Raising a lower bound a few operators at a time: 7 electrons in 6 orbitals of the methyleneamidogen radical with its C–H4 bond stretched to 2.30 Å

The methyleneamidogen radical (CH₂N, SMILES C=[N]), with its C–H4 bond stretched from 1.10 to 2.30 Å. It lies in the xy plane. Bond lengths in Å: C–N 1.21. We keep 7 electrons in 6 localized ROHF/cc-pVDZ orbitals of the doublet, and freeze the other 8. Filled in the mean field: 1 = sp(N), 2 = π(C–N), 3 = πz(C–N). Half filled: 4 = s(H4). Empty: 5 = πz*(C–N), 6 = π*(C–N).

Let a_p and b_p remove an up and a down electron from orbital p, and E_pq = a_p†a_q + b_p†b_q. Then H = Σ h_pq E_pq + ½ Σ (pq|rs) (E_pq E_rs − δ_qr E_ps) is defined by these rounded integrals, with h_pq = h_qp and (pq|rs) = (qp|rs) = (rs|pq). Any others are set to zero. That can drop small repulsion integrals, apart from their mean field, which we add to h. With that and the rounding, this H is only a model of the active space. Energies are in millihartree.
h11 = −3384, h22 = −2930, h33 = −3042, h44 = −1648, h55 = −2663, h66 = −2794, h12 = 13, h14 = 9, h16 = 17, h24 = 166, h26 = 321, h35 = 345, h46 = −209
(11|11) = 777, (11|22) = 428, (11|33) = 493, (11|44) = 166, (11|55) = 477, (11|66) = 527, (22|22) = 494, (22|33) = 458, (22|44) = 230, (22|55) = 469, (22|66) = 509, (33|33) = 525, (33|44) = 195, (33|55) = 513, (33|66) = 489, (44|44) = 609, (44|55) = 207, (44|66) = 224, (55|55) = 544, (55|66) = 504, (66|66) = 565
(12|12) = 30, (13|13) = 45, (14|14) = 2, (15|15) = 52, (16|16) = 66, (23|23) = 21, (24|24) = 15, (25|25) = 20, (26|26) = 156, (35|35) = 151, (36|36) = 16, (46|46) = 16, (56|56) = 22
(11|14) = −6, (11|16) = −5, (11|24) = −53, (11|26) = −166, (11|35) = −175, (11|46) = 58, (22|12) = −3, (22|24) = −36, (22|26) = 9, (22|35) = −3, (22|46) = 28, (33|14) = −2, (33|24) = −42, (33|26) = −42, (33|35) = −53, (33|46) = 35, (44|12) = 4, (44|14) = 2, (44|16) = −8, (44|24) = 49, (44|26) = 33, (44|35) = 22, (44|46) = −56, (55|14) = −2, (55|24) = −38, (55|35) = −8, (55|46) = 30, (66|14) = −3, (66|16) = −3, (66|24) = −44, (66|26) = −37, (66|35) = −45, (66|46) = 39
(12|14) = −8, (12|16) = −43, (12|26) = 4, (12|35) = 2, (13|15) = −46, (13|23) = −2, (13|25) = 3, (14|16) = 12, (14|35) = 2, (15|25) = −7, (16|24) = −2, (16|26) = −6, (23|25) = 4, (23|34) = −4, (23|36) = −3, (23|56) = 19, (24|26) = 20, (24|35) = 15, (24|46) = −12, (25|36) = 15, (25|45) = −3, (25|56) = 4, (26|35) = 121, (26|46) = −27, (34|36) = 2, (34|56) = −3, (35|46) = −23, (36|45) = −3, (36|56) = −4

E₀ is the lowest energy of this finite-basis H for 7 electrons with total spin 1/2. ⟨H⟩ is linear in the moments γ_pq = ⟨E_pq⟩ and Γ(pq|rs) = ⟨E_pq E_rs⟩ − δ_qr γ_ps, the spin-free one- and two-electron reduced density matrices (RDMs). As H is real, we can take the state to be real, with γ_pq = γ_qp and Γ(pq|rs) = Γ(rs|pq) = Γ(qp|sr). Minimizing ⟨H⟩ over all values of the moments that meet a chosen set of necessary conditions is a semidefinite program, and gives a lower bound (the variational 2-RDM method, or bootstrap).

Our operators are the excitations E_pq, the triplet excitations M_pq = √6 b_p†a_q, the singlet pairs S_pq = b_q a_p + b_p a_q, the triplet pairs T_pq = √6 a_q a_p, the hole pairs S† and T†, and c_p = √2 a_p and c†. The square roots only clear fractions. Averaging a state over all directions of its spin leaves γ and Γ unchanged, so we always do so, for trial states too. Then γ and Γ determine the averages of our operators' products. Normal ordering gives
⟨E_pq†E_rs⟩ = δ_pr γ_qs + Γ(qp|rs)
⟨M_pq†M_rs⟩ = 3δ_pr γ_qs − Γ(qp|rs) − 2Γ(qs|rp)
⟨S_pq†S_rs⟩ = Γ(pr|qs) + Γ(ps|qr)
⟨T_pq†T_rs⟩ = Γ(pr|qs) − Γ(ps|qr)
For holes, add 2δ_pq w_rs + 2δ_rs w_pq − δ_ps w_rq − δ_rq w_ps to each Γ(pq|rs), where w = δ − γ.

The N-representability conditions that we impose are:
- Sum rules, two for the number of electrons and one for the total spin: Σ γ_pp = 7, Σ_r Γ(pq|rr) = 6γ_pq and Σ Γ(pq|qp) = −12.
- Box bounds: 0 ≤ γ_pp ≤ 2, 0 ≤ Γ(pp|qq) ≤ 4, and any other γ is within ±1 and Γ within ±2.
- ⟨A†A⟩ ≥ 0 for each single operator A above.
- The square O†O has ⟨O†O⟩ ≥ 0 for every real combination O of the operators in a chosen basis, so that their moment matrix ⟨A†B⟩ is positive semidefinite. It has a block for each type of operator, and the constant 1 counts as type E. Complete blocks give the P (S, T), Q (S†, T†) and G (E, M) conditions.

This H is small enough to diagonalize, so we do that first. To make a trial state, we take the main kets of the exact lowest state, and optimize and round their amplitudes. This trial state, which we don't normalize, gives an upper bound. In its kets, pq creates the singlet pair a_p†b_q† + a_q†b_p†, pp creates a_p†b_p†, and a lone p creates a_p†.
ψ = 100|11 22 33 4⟩ − 16|11 33 66 4⟩ − 15|11 22 55 4⟩ − 6|11 26 35 4⟩ + 5|11 55 66 4⟩ + 4|11 23 56 4⟩ + 4|11 24 33 6⟩ − 4|22 33 55 4⟩ − 4|22 33 66 4⟩ + 3|11 22 35 4⟩ + 3|11 33 44 6⟩ − 3|11 33 66 2⟩ + 2|11 22 35 6⟩ − 2|11 22 66 4⟩ − 2|11 33 55 4⟩ − |11 24 55 6⟩ + |11 35 44 2⟩ − |11 35 66 4⟩ + |11 55 66 2⟩ + |26 33 55 4⟩
Its energy is U ≈ −12167.171, and its correlation energy, counted from its first ket, is 92. The orbitals hold 1.99, 1.91, 1.92, 1.00, 0.08 and 0.09 electrons, each rounded separately. By the gap we mean U minus the lower bound, and by a gain or loss a rise or fall of the lower bound. We also solve with complete blocks beforehand, and use that bound and E₀ to judge our progress and decide when to stop.

We start with the operators that come nearest to annihilating ψ, those whose ⟨A†A⟩ in ψ is under 0.2 times its average over all states with this number and spin:
Block E: all but the constant, E11, E22, E33, E41, E42, E43, E44, E51, E52, E53, E54, E61, E62, E63 and E64
Block M: all but M41, M42, M43, M44, M51, M52, M53, M54, M61, M62, M63 and M64
Block S: all but S11, S12, S13, S14, S22, S23, S24, S33 and S34
Block S†: all but S45†, S46†, S55†, S56† and S66†
Block T: all but T12, T13, T14, T23, T24 and T34
Block T†: all but T25†, T36†, T45†, T46† and T56†
Block c: c5, c6
Block c†: c1†, c2†, c3†
The bound is then −14456.

At each step we look for single operators or small groups that would rule out the current minimizer, and shortlist them, mainly by cheap estimates that use ψ. We try each candidate by solving again, and keep the one that raises the bound most per operator. Those that we show or work through are picked afterwards: the winner, and a sample that favours large gains and violations. Choices are made before rounding, and ties or very near ties are broken arbitrarily. Gains, losses and computed bounds follow from the rounded gaps, so a very small gain or loss shows as zero. Moments, matrix entries, weights and other diagnostics are each rounded from unrounded values, so they can disagree in the last digits, or show as zero when small. Numbers are computed in floating point unless they are called proved. Proved bounds are rounded outwards, and the windows between them come from the printed numbers, as do percentages. By the minimizer we mean the optimal moments, taken near their analytic centre if they aren't unique.

The dual solution is a certificate: it writes ⟨H⟩ as the bound plus nonnegative terms, such as weighted squares. A term's slack is its value in ψ, so the slacks add up to the gap and show where the bound, or ψ, falls short. In a tight certificate, an operator's square can therefore have a large weight only if the operator nearly annihilates ψ. A certificate's split into squares isn't unique, so squares that we quote in different places can come from different splits.

Step 1. The gap is 2289. We try 30 candidates, and show 11.
Slack in each block or other part of the certificate, leaving out any that rounds to zero: box bounds 2070, single operators 132, E 53, M 18, S 4, S† 10, T† 2.
Terms with most slack, taking at most one from each block: 242(2 + Γ(26|35)) has 410; 156(2 + Γ(26|26)) has 264.
(a) The minimizer has Γ(15|15) = −2 (−0.07 in ψ; coefficient 52 in ⟨H⟩, counting every term with this moment), Γ(11|11) = 0 (1.99 in ψ) and Γ(55|55) = 0.09. For O = S11 + S55,
⟨O†O⟩ = 2Γ(11|11) + 2Γ(55|55) + 4Γ(15|15) = 0.00 + 0.18 − 8.00 = −7.82, against 3.8 in ψ.
Adding S11 would constrain Γ(16|16), Γ(15|15) and Γ(14|16), whose box-bound terms have slack 127 + 100 + 48 = 275. It gains 280.
(b) The minimizer has Γ(26|35) = −2 (−0.31 in ψ; coefficient 242 in ⟨H⟩), Γ(35|35) = −2 (−0.29 in ψ; coefficient 151 in ⟨H⟩), γ33 = 1.34, γ55 = 0.64, γ66 = 1.23, Γ(26|53) = −0.31, Γ(26|62) = −0.85 and Γ(35|53) = 0.01. For O = E53 + 0.9 E26 + 0.8 E35,
⟨O†O⟩ = [γ33 + Γ(35|53)] + 0.81[γ66 + Γ(26|62)] + 0.64[γ55 + Γ(35|53)] + 1.8Γ(26|35) + 1.6Γ(35|35) + 1.44Γ(26|53) = 1.35 + 0.31 + 0.42 − 3.60 − 3.20 − 0.45 = −5.17, against 1.2 in ψ.
Adding E53 would constrain Γ(26|35), Γ(35|35), Γ(35|46), Γ(24|35) and Γ(14|35), whose box-bound terms have slack 410 + 258 + 90 + 59 + 8 = 825. It gains 841.
(c) The minimizer has Γ(26|26) = −2 (−0.31 in ψ; coefficient 156 in ⟨H⟩) and γ22 = 1.52. For O = E62 + 0.8 E26 + 0.7 E35,
⟨O†O⟩ = [γ22 + Γ(26|62)] + 0.64[γ66 + Γ(26|62)] + 0.49[γ55 + Γ(35|53)] + 1.6Γ(26|26) + 1.4Γ(26|35) + 1.12Γ(26|53) = 0.67 + 0.24 + 0.32 − 3.20 − 2.80 − 0.35 = −5.12, against 1.2 in ψ.
Adding E62 would constrain Γ(26|35), Γ(26|26), Γ(26|46), Γ(24|26) and Γ(16|26), whose box-bound terms have slack 410 + 264 + 106 + 79 + 24 = 883. It gains 919.
Gains from other candidates: E42 → 188; E44, E53 and E62 → 1544; E44 and E62 → 1126; M43 → 70; M61 → 242; M62 → 536; M63 → 258; S66† → 544.
We keep E62, which moves an electron from π(C–N) to π*(C–N).

In tables, O combines the new operators, and perhaps some already in the basis, so that its square has a negative average at the minimizer.

Step 2. The gap is 1370. We try 29 candidates, and show 6.
Slack by part: box bounds 1128, single operators 79, E 119, M 27, S 3, S† 10, T 1, T† 3.
Terms with most slack: 151(2 + Γ(35|35)) has 258; 66(2 + Γ(16|16)) has 127.
The off-diagonal moments that lower the minimizer's energy most, relative to ψ, are Γ(11|35) = 1.81 (0.11 in ψ; coefficient −350 in ⟨H⟩), Γ(11|26) = 1.23 (−0.07 in ψ; coefficient −332 in ⟨H⟩), γ46 = 1 (0.01 in ψ; coefficient −418 in ⟨H⟩) and γ24 = −0.94 (0.01 in ψ; coefficient 332 in ⟨H⟩).
The minimizer has Γ(34|36) = −2 (0.00 in ψ; coefficient 4 in ⟨H⟩), γ33 = 1.18, γ66 = 1.03, Γ(33|44) = 1.97, Γ(33|66) = 0.85, Γ(34|43) = −0.81 and Γ(36|63) = −0.14. For O = M43 − 0.9 M36,
⟨O†O⟩ = [3γ33 − 2Γ(33|44) − Γ(34|43)] + 0.81[3γ66 − 2Γ(33|66) − Γ(36|63)] + 5.4Γ(34|36) = 0.41 + 1.24 − 10.80 = −9.15, against 2.9 in ψ.
Adding M43 would constrain Γ(24|35), Γ(14|35), Γ(34|36) and Γ(14|33), whose box-bound terms have slack 59 + 8 + 8 + 2 = 77. It gains 69.
Other candidates:
add | O | ⟨O†O⟩ | in ψ | gain
E42, E44 | E35 + E42 + 0.9 E44 | −7.6 | 2.0 | 307
E44, E53 | E35 + E53 + 0.9 E44 | −7.3 | 2.5 | 625
E53 | E53 + 0.9 E24 + 0.7 E14 | −4.2 | 1.9 | 461
M52 | M52 − 0.8 M25 + 0.8 M45 | −17 | 5.5 | 135
M61 | M16 − M61 | −10 | 5.3 | 174
We keep E53, which moves an electron from πz(C–N) to πz*(C–N).

Step 3. The gap is 909. We try 29 candidates, and show 9.
Slack by part: box bounds 664, single operators 72, E 131, M 27, S 2, S† 10, T† 3.
Terms with most slack: 66(2 + Γ(16|16)) has 127; the square of E26 + 0.9 E35 + 0.85 E62 + 0.79 E53 + … with weight 87 has 102; 52(2 + Γ(15|15)) has 100.
(a) The minimizer has Γ(15|15) = −2 (−0.07 in ψ; coefficient 52 in ⟨H⟩), Γ(11|11) = 0 (1.99 in ψ) and Γ(55|55) = 0.11. For O = S11 + S55,
⟨O†O⟩ = 2Γ(11|11) + 2Γ(55|55) + 4Γ(15|15) = 0.00 + 0.22 − 8.00 = −7.78, against 3.8 in ψ.
Adding S11 would constrain Γ(16|16), Γ(15|15) and Γ(14|16), whose box-bound terms have slack 127 + 100 + 48 = 275. It gains 282.
(b) The minimizer has Γ(26|44) = −2 (−0.04 in ψ; coefficient 66 in ⟨H⟩) and Γ(24|46) = 2 (0.09 in ψ; coefficient −24 in ⟨H⟩). For A = T24† and B = T46†,
⟨A†A⟩ = 6 − 3γ22 − 3γ44 + Γ(22|44) − Γ(24|42) = 0.00
⟨A†B⟩ = 3γ26 + Γ(24|46) − Γ(26|44) = 3.69, ⟨B†B⟩ = 6 − 3γ44 − 3γ66 + Γ(44|66) − Γ(46|64) = 0.31
So O = A − B has ⟨O†O⟩ = −7.1, against 3.0 in ψ.
Adding T46† would constrain Γ(26|44), Γ(24|46), Γ(16|24) and γ14, whose box-bound terms have slack 68 + 46 + 8 + 2 = 124. It gains 75.
(c) The minimizer has Γ(26|44) = −2 (−0.04 in ψ; coefficient 66 in ⟨H⟩), γ22 = 1.62, γ44 = 1.24, γ66 = 1.07, Γ(26|26) = −0.55, Γ(26|62) = −0.68 and Γ(44|44) = 0.51. For O = E26 + E44 + 0.8 E62,
⟨O†O⟩ = [γ66 + Γ(26|62)] + [γ44 + Γ(44|44)] + 0.64[γ22 + Γ(26|62)] + 3.6Γ(26|44) + 1.6Γ(26|26) = 0.39 + 1.75 + 0.60 − 7.20 − 0.88 = −5.34, against 1.7 in ψ.
Adding E44 would constrain Γ(26|44) and Γ(35|44), whose box-bound terms have slack 68 + 5 = 73. It gains 164.
Gains from other candidates: M52 → 84; M61 → 162; M63 → 72; S12 → 35; S66† → 184; T12 and T14 → 3.
We keep S11, which takes a singlet pair from sp(N).

Step 4. The gap is 627. We try 29 candidates.
Slack by part: box bounds 318, single operators 5, E 133, M 27, S 133, S† 9, T† 2.
Off the diagonal, the energy is lowered most by γ46 = 1 (0.01 in ψ; coefficient −418 in ⟨H⟩), γ24 = −0.88 (0.01 in ψ; coefficient 332 in ⟨H⟩) and Γ(11|26) = 0.80 (−0.07 in ψ; coefficient −332 in ⟨H⟩).
As a check, we then solve for each operator not yet in block E, with these gains: the constant → 10; E11 → 12; E22 → 6; E33 → 7; E41 → 2; E42 → 32; E43 → 14; E44 → 134; E51 → 27; E52 → 129; E54 → 23; E61 → 14; E63 → 109; E64 → 35.
And for each not yet in block M: M41 → 9; M42 → 21; M43 → 16; M44 → 26; M51 → 27; M52 → 84; M53 → 64; M54 → 33; M61 → 12; M62 → 61; M63 → 68; M64 → 40.
And for each not yet in block S: S12 → 35; S13 → 0; S14 → 2; S22 → 42; S23 → 38; S24 → 17; S33 → 54; S34 → 13.
And for each not yet in block S†: S45† → 2; S46† → 16; S55† → 101; S56† → 70; S66† → 54.
And for each not yet in block T: T12 → 1; T13 → 0; T14 → 0; T23 → 0; T24 → 51; T34 → 0.
The best of these is also the best of our candidates. We keep E44, which counts the electrons in s(H4). The new certificate has E44 in the square of E26 + 0.77 E62 + 0.75 E35 + 0.31 E44 + …, with weight 53, and its cross terms with E44 supply 58 of the coefficient 66 of Γ(26|44) in ⟨H⟩.

Step 5. The gap is 493. We try 30 candidates, and show 15.
Terms with most slack: the square of E26 + 0.99 E35 + 0.8 E62 + 0.73 E53 + … with weight 90 has 84; the square of S11 + 0.94 S66 + 0.74 S55 + 0.42 S35 + … with weight 18 has 65.
(a) The minimizer has Γ(11|35) = 2 (0.11 in ψ; coefficient −350 in ⟨H⟩), γ11 = 1.37, γ33 = 1.68, γ55 = 0.35, Γ(11|11) = 0.74, Γ(35|35) = −0.78 and Γ(35|53) = 0.10. For O = E35 − 0.9 E11 + 0.7 E53,
⟨O†O⟩ = [γ55 + Γ(35|53)] + 0.81[γ11 + Γ(11|11)] + 0.49[γ33 + Γ(35|53)] − 3.06Γ(11|35) + 1.4Γ(35|35) = 0.45 + 1.71 + 0.87 − 6.12 − 1.09 = −4.18, against 3.5 in ψ.
Adding E11 would constrain Γ(11|26), Γ(11|35) and Γ(11|46), whose box-bound terms have slack 15 + 9 + 7 = 31. It gains 158.
(b) The minimizer has Γ(36|45) = 2 (−0.02 in ψ; coefficient −6 in ⟨H⟩), γ44 = 1.18, Γ(33|55) = 0.18, Γ(35|46) = 0.57, Γ(44|66) = 0.87 and Γ(46|64) = 0.23. For O = M35 + 0.9 M64,
⟨O†O⟩ = [3γ55 − 2Γ(33|55) − Γ(35|53)] + 0.81[3γ44 − 2Γ(44|66) − Γ(46|64)] − 1.8[Γ(35|46) + 2Γ(36|45)] = 0.59 + 1.27 − 8.23 = −6.37, against 2.5 in ψ.
Adding M64 would constrain Γ(24|46), Γ(36|45) and Γ(11|46), whose box-bound terms have slack 46 + 12 + 7 = 65. It gains 46.
(c) The minimizer has γ26 = 0.71 (−0.04 in ψ; coefficient 642 in ⟨H⟩) and Γ(24|46) = 2 (0.09 in ψ; coefficient −24 in ⟨H⟩). For A = T24† and B = T46†,
⟨A†A⟩ = 6 − 3γ22 − 3γ44 + Γ(22|44) − Γ(24|42) = 0.01
⟨A†B⟩ = 3γ26 + Γ(24|46) − Γ(26|44) = 4.26, ⟨B†B⟩ = 6 − 3γ44 − 3γ66 + Γ(44|66) − Γ(46|64) = 1.10
So O = A − 0.9B has ⟨O†O⟩ = −6.8, against 2.4 in ψ.
Adding T46† would constrain Γ(24|46) and Γ(16|24), whose box-bound terms have slack 46 + 8 = 54. It gains 85.
Gains from other candidates: the constant → 153; E33 → 140; E51 → 49; E52 → 148; E64 → 70; M52 → 117; M54 → 32; M62 → 99; M63 → 137; S12, S22 and S24 → 150; S55† → 115; c2 and c4 → 4.
We keep E11, which counts the electrons in sp(N). To see why E44 and E11 go together, note that E44|11 22 33 4⟩ = 0.5 E11|11 22 33 4⟩. So this ket of ψ is annihilated by E44 − 0.5 E11. Its square averages to 0.006 in ψ, against 1.0 for E44 alone. The new certificate has E11 in the square of E26 + 0.99 E44 + 0.73 E35 + 0.56 E62 − 0.47 E11 + …, with weight 54, and its cross terms with E11 supply −79 of the coefficient −332 of Γ(11|26) in ⟨H⟩.

Step 6. The gap is 335. We try 28 candidates, and show 11.
(a) The minimizer has Γ(25|36) = −2 (0.04 in ψ; coefficient 30 in ⟨H⟩), Γ(36|36) = −2 (−0.04 in ψ; coefficient 16 in ⟨H⟩), γ33 = 1.87, γ55 = 0.14, γ66 = 0.26, Γ(25|52) = −0.11, Γ(25|63) = −0.02 and Γ(36|63) = −0.22. For O = E63 + 0.9 E25 + 0.9 E36,
⟨O†O⟩ = [γ33 + Γ(36|63)] + 0.81[γ55 + Γ(25|52)] + 0.81[γ66 + Γ(36|63)] + 1.8Γ(25|36) + 1.8Γ(36|36) + 1.62Γ(25|63) = 1.65 + 0.02 + 0.03 − 3.60 − 3.60 − 0.03 = −5.53, against 1.8 in ψ.
Adding E63 would constrain Γ(25|36), Γ(36|36), Γ(36|45) and Γ(34|36), whose box-bound terms have slack 61 + 31 + 12 + 8 = 112. It gains 105.
(b) The minimizer has Γ(25|25) = −2 (−0.04 in ψ; coefficient 20 in ⟨H⟩) and γ22 = 1.80. For O = E52 + 0.9 E25 + 0.9 E36,
⟨O†O⟩ = [γ22 + Γ(25|52)] + 0.81[γ55 + Γ(25|52)] + 0.81[γ66 + Γ(36|63)] + 1.8Γ(25|25) + 1.8Γ(25|36) + 1.62Γ(25|63) = 1.69 + 0.02 + 0.03 − 3.60 − 3.60 − 0.03 = −5.49, against 1.8 in ψ.
Adding E52 would constrain Γ(25|36), Γ(25|25), Γ(15|25) and Γ(25|45), whose box-bound terms have slack 61 + 39 + 28 + 12 = 140. It gains 130.
Gains from other candidates: E54 → 24; M52 → 100; M63 → 85; S12 → 35; S22 → 52; S33 → 49; S55† → 96; S56† → 66; S66† → 58.
We keep E52, which moves an electron from π(C–N) to πz*(C–N).

Step 7. The gap is 205.2. We try 24 candidates, and show 13.
Slack by part: box bounds 106, E 49, M 7, S 33, S† 9, T† 1.
(a) The minimizer has Γ(34|36) = −2 (0.00 in ψ; coefficient 4 in ⟨H⟩), γ33 = 1.85, γ44 = 1.02, γ66 = 0.26, Γ(33|33) = 1.71, Γ(44|66) = 0.32 and Γ(46|64) = 0.10. For O = S33† + 0.9 S46†,
⟨O†O⟩ = [4 − 4γ33 + 2Γ(33|33)] + 0.81[2 − γ44 − γ66 + Γ(44|66) + Γ(46|64)] + 3.6Γ(34|36) = 0.02 + 0.92 − 7.20 = −6.26, against 0.87 in ψ.
Adding S46† would constrain Γ(24|46), Γ(16|24) and Γ(34|36), whose box-bound terms have slack 46 + 8 + 8 = 62. It gains 61.3.
(b) The minimizer has Γ(36|45) = 2 (−0.02 in ψ; coefficient −6 in ⟨H⟩), Γ(35|46) = 0.47 (0.04 in ψ; coefficient −46 in ⟨H⟩), Γ(33|66) = 0.33, Γ(36|63) = −0.12, Γ(44|55) = 0.21 and Γ(45|54) = −0.13. For O = M36 + 0.7 M54,
⟨O†O⟩ = [3γ66 − 2Γ(33|66) − Γ(36|63)] + 0.49[3γ44 − 2Γ(44|55) − Γ(45|54)] − 1.4[2Γ(35|46) + Γ(36|45)] = 0.24 + 1.36 − 4.12 = −2.52, against 1.4 in ψ.
Adding M54 would constrain Γ(36|45), whose box-bound term has slack 12. It gains 9.6.
(c) The minimizer has Γ(24|46) = 2 (0.09 in ψ; coefficient −24 in ⟨H⟩) and Γ(24|42) = −0.92. For O = E24 − 0.8 E64,
⟨O†O⟩ = [γ44 + Γ(24|42)] + 0.64[γ44 + Γ(46|64)] − 1.6Γ(24|46) = 0.10 + 0.72 − 3.20 = −2.38, against 0.52 in ψ.
Adding E64 would constrain Γ(24|46), whose box-bound term has slack 46. It gains 51.3.
Gains from other candidates: E63 → 53.7; M43 → 7.3; M44 → 37.0; M53 → 20.2; M63 → 47.5; M64 → 32.2; S33 → 50.1; S66† → 57.9; T24 → 26.1; T46† → 27.0.
We keep S46†, which puts a singlet pair into s(H4) and π*(C–N).

Step 8. The gap is 143.9. We try 24 candidates, and show 10.
(a) The minimizer has Γ(36|36) = −2 (−0.04 in ψ; coefficient 16 in ⟨H⟩), γ33 = 1.85, γ66 = 0.26, Γ(33|33) = 1.71 and Γ(66|66) = 0.17. For O = S33† + 0.7 S66†,
⟨O†O⟩ = [4 − 4γ33 + 2Γ(33|33)] + 0.49[4 − 4γ66 + 2Γ(66|66)] + 2.8Γ(36|36) = 0.02 + 1.62 − 5.60 = −3.96, against 1.8 in ψ.
Adding S66† gains 64.6.
(b) For O = S66 + 0.7 S33,
⟨O†O⟩ = 2Γ(66|66) + 0.98Γ(33|33) + 2.8Γ(36|36) = 0.34 + 1.68 − 5.60 = −3.58, against 1.9 in ψ.
Adding S33 gains 41.6.
(c) The minimizer has Γ(36|45) = 2 (−0.02 in ψ; coefficient −6 in ⟨H⟩), γ55 = 0.15, Γ(36|63) = −0.13 and Γ(45|54) = −0.15. For O = E45 − 0.7 E63,
⟨O†O⟩ = [γ55 + Γ(45|54)] + 0.49[γ33 + Γ(36|63)] − 1.4Γ(36|45) = 0.00 + 0.84 − 2.80 = −1.96, against 1.0 in ψ.
Adding E63 gains 45.3.
Gains from other candidates: E33 → 3.6; M63 → 39.4; M64 → 16.8; S22 → 11.2; S55† → 17.5; T34 → 5.5; T56† → 2.0.
We keep S66†, which puts a singlet pair into π*(C–N). Note that S22†|11 33 66 4⟩ = S66†|11 22 33 4⟩. These kets have amplitudes −16 and 100 in ψ, so they cancel in S22† + 0.16 S66†. Its square averages to 0.0076 in ψ, against 0.11 for S22† alone. The new certificate has S66† in the square of S11† + 0.84 S22† − 0.47 S24† + 0.33 S66† + 0.31 S33† + …, with weight 39, and its cross terms with S66† supply all of the coefficient 16 of Γ(36|36) in ⟨H⟩.

Step 9. The gap is 79.3. We try 24 candidates, and show 9.
Slack by part: box bounds 12, E 31, M 5, S 17, S† 13, T† 1.
Terms with most slack: the square of E35 + 0.84 E26 + 0.48 E53 + 0.43 E44 + … with weight 142 has 17; the square of S55 + 0.29 S11 + 0.28 S66 + 0.11 S35 + … with weight 45 has 16; 6.0(2 − Γ(36|45)) has 12.
Off the diagonal, the energy is lowered most by γ46 = 0.10 (0.01 in ψ; coefficient −418 in ⟨H⟩), Γ(35|35) = −0.49 (−0.29 in ψ; coefficient 151 in ⟨H⟩), γ35 = 0.01 (0.05 in ψ; coefficient 690 in ⟨H⟩) and Γ(15|15) = −0.52 (−0.07 in ψ; coefficient 52 in ⟨H⟩).
add | O | ⟨O†O⟩ | in ψ | gain
E54 | E36 − 0.8 E54 | −2.5 | 0.65 | 11.6
E63 | E45 − 0.6 E63 | −1.7 | 0.73 | 14.2
M53 | M46 + 0.6 M53 | −3.3 | 2.2 | 16.6
M54 | M36 + 0.6 M54 | −2.5 | 1.0 | 13.9
M63 | M45 + 0.5 M63 | −1.4 | 1.5 | 12.9
M64 | M35 + 0.8 M64 | −5.1 | 2.0 | 12.8
S34 | S56 − 0.8 S34 | −3.3 | 0.62 | 14.0
S55† | S11† + 0.9 S33† + 0.5 S55† | −1.0 | 0.41 | 21.5
T34 | T56 + 0.5 T34 | −0.59 | 0.82 | 4.1
We keep S55†, which puts a singlet pair into πz*(C–N). Note that S33†|11 22 55 4⟩ = S55†|11 22 33 4⟩. These kets have amplitudes −15 and 100 in ψ, so they cancel in S33† + 0.15 S55†. Its square averages to 0.0044 in ψ, against 0.094 for S33† alone. The new certificate has S55† in the square of S11† + 0.68 S33† − 0.24 S35† + 0.2 S55† + …, with weight 59, and its cross terms with S55† supply 47 of the coefficient 52 of Γ(15|15) in ⟨H⟩.

Step 10. The gap is 57.8. We try 24 candidates, and show 8.
Off the diagonal, the energy is lowered most by γ46 = 0.08 (0.01 in ψ; coefficient −418 in ⟨H⟩), Γ(35|46) = 0.46 (0.04 in ψ; coefficient −46 in ⟨H⟩), Γ(25|36) = −0.45 (0.04 in ψ; coefficient 30 in ⟨H⟩) and Γ(26|26) = −0.39 (−0.31 in ψ; coefficient 156 in ⟨H⟩).
add | O | ⟨O†O⟩ | in ψ | gain
E22 | E35 − 0.5 E11 + 0.5 E22 + 0.4 E66 + 0.2 E53 + 0.2 E62 | −0.067 | 0.029 | 4.2
E42 | E16 + 0.6 E12 + 0.5 E46 − 0.3 E42 | −0.10 | 0.088 | 2.8
E54 | E36 − 0.8 E54 | −2.5 | 0.65 | 11.8
M53 | M46 + 0.6 M53 | −3.3 | 2.2 | 16.7
M54 | M36 + 0.6 M54 | −2.4 | 1.0 | 13.7
M64 | M35 + 0.8 M64 | −5.2 | 2.0 | 12.7
S34 | S56 − 0.8 S34 | −3.3 | 0.62 | 13.8
S56† | S34† − 0.7 S56† | −2.6 | 0.93 | 24.3
We keep S56†, which puts a singlet pair into πz*(C–N) and π*(C–N). Note that S23†|11 23 56 4⟩ = −2 S56†|11 22 33 4⟩ and S23†|11 26 35 4⟩ = S56†|11 22 33 4⟩. In ψ, |11 23 56 4⟩, |11 26 35 4⟩ and |11 22 33 4⟩ have amplitudes 4, −6 and 100, so they cancel in S23† + 0.14 S56†. Its square averages to 0.0025 in ψ, against 0.041 for S23† alone. The new certificate has S56† in the square of S23† + 0.31 S25† − 0.24 S34† + 0.18 S56† + …, with weight 70, and its cross terms with S56† supply all of the coefficient −6 of Γ(36|45) in ⟨H⟩.

Step 11. The gap is 33.5. We try 30 candidates, and show 11.
Slack by part: E 14.5, M 3.4, S 1.7, S† 10.6, T 0.8, T† 2.5.
Terms with most slack: the square of E26 + 0.78 E35 + 0.73 E44 − 0.53 E46 + … with weight 101 has 9; the square of S11† − 0.65 S24† + 0.52 S22† + 0.27 S66† + … with weight 51 has 6.
(a) The minimizer has Γ(26|26) = −0.41 (−0.31 in ψ; coefficient 156 in ⟨H⟩), Γ(66|66) = 0.024 (0.057 in ψ) and Γ(22|22) = 1.83. For O = S66 + 0.2 S22,
⟨O†O⟩ = 2Γ(66|66) + 0.08Γ(22|22) + 0.8Γ(26|26) = 0.048 + 0.146 − 0.328 = −0.134, against 0.019 in ψ.
Adding S22 gains 2.3.
(b) The minimizer has Γ(35|46) = 0.41 (0.04 in ψ; coefficient −46 in ⟨H⟩) and Γ(24|46) = 0.38 (0.09 in ψ; coefficient −24 in ⟨H⟩). For A = E35, B = E24, C = E64 and D = E53,
⟨A†A⟩ = γ55 + Γ(35|53) = 0.10
⟨A†B⟩ = Γ(24|53) = 0.05, ⟨B†B⟩ = γ44 + Γ(24|42) = 0.21
⟨A†C⟩ = Γ(35|46) = 0.41, ⟨B†C⟩ = Γ(24|46) = 0.38, ⟨C†C⟩ = γ44 + Γ(46|64) = 1.05
⟨A†D⟩ = Γ(35|35) = −0.34, ⟨B†D⟩ = Γ(24|35) = −0.29, ⟨C†D⟩ = Γ(35|64) = −0.07, ⟨D†D⟩ = γ33 + Γ(35|53) = 1.91
So O = A + 0.6B − 0.5C + 0.2D has ⟨O†O⟩ = −0.26, against 0.24 in ψ.
Adding E64 gains 7.9.
Gains from other candidates: E22 → 4.1; E63 → 0.9; M42 → 0.8; M44 and M62 → 1.9; M51 → 0.2; M62 → 0.7; S23 → 0.7; S24 → 0.3; S45† → 0.9.
We keep E64, which moves an electron from s(H4) to π*(C–N).

Step 12. The gap is 25.57. We try 27 candidates, and show 12.
(a) The minimizer has Γ(24|35) = −0.22 (−0.02 in ψ; coefficient 30 in ⟨H⟩) and Γ(24|46) = 0.34 (0.09 in ψ; coefficient −24 in ⟨H⟩). For A = E35, B = E26, C = E46 and D = E42,
⟨A†A⟩ = γ55 + Γ(35|53) = 0.117
⟨A†B⟩ = Γ(26|53) = 0.110, ⟨B†B⟩ = γ66 + Γ(26|62) = 0.14
⟨A†C⟩ = Γ(35|64) = 0.011, ⟨B†C⟩ = Γ(26|64) = −0.027, ⟨C†C⟩ = γ66 + Γ(46|64) = 0.16
⟨A†D⟩ = Γ(24|35) = −0.22, ⟨B†D⟩ = Γ(24|26) = 0.02, ⟨C†D⟩ = γ26 + Γ(24|46) = 0.29, ⟨D†D⟩ = γ22 + Γ(24|42) = 1.03
So O = A − 0.7B − 0.6C + 0.4D has ⟨O†O⟩ = −0.11, against 0.17 in ψ.
Adding E42 gains 3.49.
(b) The minimizer has Γ(26|26) = −0.42 (−0.31 in ψ; coefficient 156 in ⟨H⟩), Γ(66|66) = 0.027 (0.057 in ψ) and Γ(22|22) = 1.85. For O = S66 + 0.2 S22,
⟨O†O⟩ = 2Γ(66|66) + 0.08Γ(22|22) + 0.8Γ(26|26) = 0.054 + 0.148 − 0.336 = −0.134, against 0.019 in ψ.
Adding S22 gains 1.59.
Gains from other candidates: the constant → 3.11; E22 → 2.90; E51 → 0.23; E54 → 0.38; E61 → 0.46; M42 → 0.43; M63 → 0.10; S14 → 0.08; S33 → 1.31; T46† → 0.41.
We keep E42, which moves an electron from π(C–N) to s(H4).

Steps 13 to 17, showing only what we keep:
step | gap | add | O | ⟨O†O⟩ | in ψ | gain
13 | 22.08 | 1 | E44 − 0.4 E46 − 0.3 E55 − 0.9 | −0.012 | 0.023 | 3.26
14 | 18.82 | E22 | E66 − 0.7 E55 − 0.6 E11 + 0.6 E22 | −0.052 | 0.081 | 2.76
15 | 16.06 | M44, M53, M62 | M26 + 0.2 M44 − 0.2 M62 − 0.05 M53 | −0.11 | 0.10 | 4.26
16 | 11.80 | M64 | M35 − 0.2 M53 + 0.15 M64 | −0.046 | 0.090 | 0.65
17 | 11.15 | S22, S33 | S55 + 0.8 S66 + 0.2 S22 + 0.2 S33 | −0.17 | 0.038 | 1.17

With 20 operators added, the bound is −12177.15 and the gap is 9.98. We stop here, because little is left to gain in this way.

Gains from completing one block: E → 0.76; M → 0.31; S → 0.29; S† → 0.08; T → 0.01; T† → 0.06.
Completing every block, which gives all of P, Q and G, would leave a gap of 8.76. Adding the T1 and T2 conditions as well, ⟨O†O + OO†⟩ ≥ 0 for every cubic O, would leave 3.07.

To see which of the first 16 choices still matter, we take each out of the final basis in turn:
operators | gain when added | loss if removed now
E62 | 919 | 79.9
E53 | 461 | 82.6
S11 | 282 | 0.32
E44 | 134 | 27.0
E11 | 158 | 3.25
E52 | 130 | 0.57
S46† | 61.3 | 6.64
S66† | 64.6 | 18.21
S55† | 21.5 | 13.84
S56† | 24.3 | 0.46
E64 | 7.9 | 6.59
E42 | 3.49 | 3.96
1 | 3.26 | 2.86
E22 | 2.76 | 3.06
M44, M53, M62 | 4.26 | 4.36
M64 | 0.65 | 0.69

The sum-of-squares certificate for the conditions that we chose, rounded to rational numbers and verified in exact arithmetic, proves E₀ ≥ −12177.16. These are some of its main squares:
weight | operator | slack
292 | E44 − 0.27 E46 + 0.25 E35 − 1.56 + … | 0.8
214 | E26 + 0.48 E35 − 0.35 E11 + 0.49 + … | 1.9
202 | S11† − 0.22 S12† − 0.11 S35† − 0.1 S26† + … | 0.9
160 | E35 − 0.17 E11 + 0.17 E62 + 0.15 E53 + … | 1.0
59 | E22 + E66 + 0.43 E11 − 2.87 + … | 0.4
24 | M26 − 0.35 M33 − 0.33 M55 + 0.21 M35 + … | 1.0
Since E46 takes an electron from the nearly empty π*(C–N), it nearly annihilates ψ, and its square averages to only 0.046 there.

With the trial state, we have proved −12177.16 ≤ E₀ ≤ −12167.17, a window of 9.99, or 11% of ψ's correlation energy. Our earlier diagonalization gave E₀ ≈ −12168.51, so the lower bound is off by 8.65 and the upper by 1.34.